Quantum Max Cut on a bipartite graph with 6 vertices and 6 edges, with weights

On 6 qubits, hᵢⱼ = (1 − SWAPᵢⱼ)/2 projects on a singlet. Bound the top eigenvalue λ of Σ w hᵢⱼ over the 6 edges:
w = 3 on 1–2, 2–3, 3–4
w = 2 on 2–5, 4–5
w = 1 on 4–6

Bounds are rounded outwards (lower ones down, upper ones up). Percentages come from the printed bounds, and the share of λ that the matching achieves is rounded down.

Any state's score bounds λ from below. A maximum cut, {1,3,5,6} | {2,4}, takes every edge, and scores 14/2 as a product state. Singlets on the matching 1–2, 3–4 leave 1/4 on the other edges, and score 6 + 8/4 = 8.

From above, a star of d edges has Σh ≤ (d+1)/2, so the positive parts of 2⟨h⟩ − 1 form a fractional matching. Its dual, yᵢ + yⱼ ≥ w with y = 3 on {2}, 2 on {4} and 1 on {3} (0 elsewhere), gives λ ≤ (14 + 6)/2 = 10.

Squares of Hermitian operators are nonnegative, and expand by h² = h and {hᵢⱼ, hᵢₖ} = (hᵢⱼ + hᵢₖ − hⱼₖ)/2.
  (8 − 5h₁₂ − 4h₂₃ − 3h₂₅)² = 64 − 37.5h₁₂ − 32h₂₃ − 25.5h₂₅ − 10h₁₃ − 7.5h₁₅ − 6h₃₅, weight 25
  (3 − 2(h₂₃ + h₃₄))² = 9 − 6(h₂₃ + h₃₄) − 2h₂₄, weight 25
  (6 − 4h₃₄ − 3h₄₅ − 2h₄₆)² = 36 − 22h₃₄ − 18h₄₅ − 13h₄₆ − 6h₃₅ − 4h₃₆ − 3h₅₆, weight 6
  (10 − 7h₃₄ − 5h₄₅ − 2h₄₆)² = 100 − 66.5h₃₄ − 52.5h₄₅ − 24h₄₆ − 17.5h₃₅ − 7h₃₆ − 5h₅₆, weight 10
The weighted sum is ≥ 0, with constant 25×64 + 25×9 + 6×36 + 10×100 = 3041. Dropping non-edges, each coefficient of −h should reach 317w:
  1–2: 25×37.5 = 937.5, short by 13.5
  2–3: 25×32 + 25×6 = 950, short by 1
  2–5: 25×25.5 = 637.5
  3–4: 25×6 + 6×22 + 10×66.5 = 947, short by 4
  4–5: 6×18 + 10×52.5 = 633, short by 1
  4–6: 6×13 + 10×24 = 318
Since h ≤ 1, λ ≤ (3041 + 19.5)/317 < 9.6546.

Diagonalization certifies 9.39514 ≤ λ ≤ 9.39515. Measured from the lower end, the stars are 6.4% off and these squares 2.8%. At level k of a hierarchy, a semidefinite program finds the best sum of squares of degree-k polynomials in Paulis or swaps:
  Pauli level 1 (15 moments): λ ≤ 14.0001, 49% off
  swap level 1 (60 moments): λ ≤ 9.4152, 0.21% off
  Pauli level 2 (60 moments): λ ≤ 9.3973, 0.023% off
  swap level 2 (75 moments, 0.4 s): λ ≤ 9.39515, <0.001% off

Uncertified ⟨h⟩ at swap level 1 (in brackets, the top eigenstate): 0.74 (0.75) on 1–2, 0.63 (0.61) on 2–3, 0.60 (0.59) on 2–5, 0.76 (0.77) on 3–4, 0.67 (0.68) on 4–5, 0.48 (0.47) on 4–6.

Total spin 3 scores 0. For each lower total spin S, the top eigenvalue, and its bound from swap level 1 with ⟨hS²⟩ = S(S+1)⟨h⟩ imposed:
  S = 2, irrep [5,1], dimension 6 − 1 = 5: 6.006; bound 6.006
  S = 1, irrep [4,2], dimension 15 − 6 = 9: 9.395; bound 9.402
  S = 0, irrep [3,3], dimension 20 − 15 = 5: 9.064; bound 9.065
Only S = 1 has a bound reaching λ.

By the printed squares alone, the matching achieves 8/9.6546 ≥ 82.8% of λ.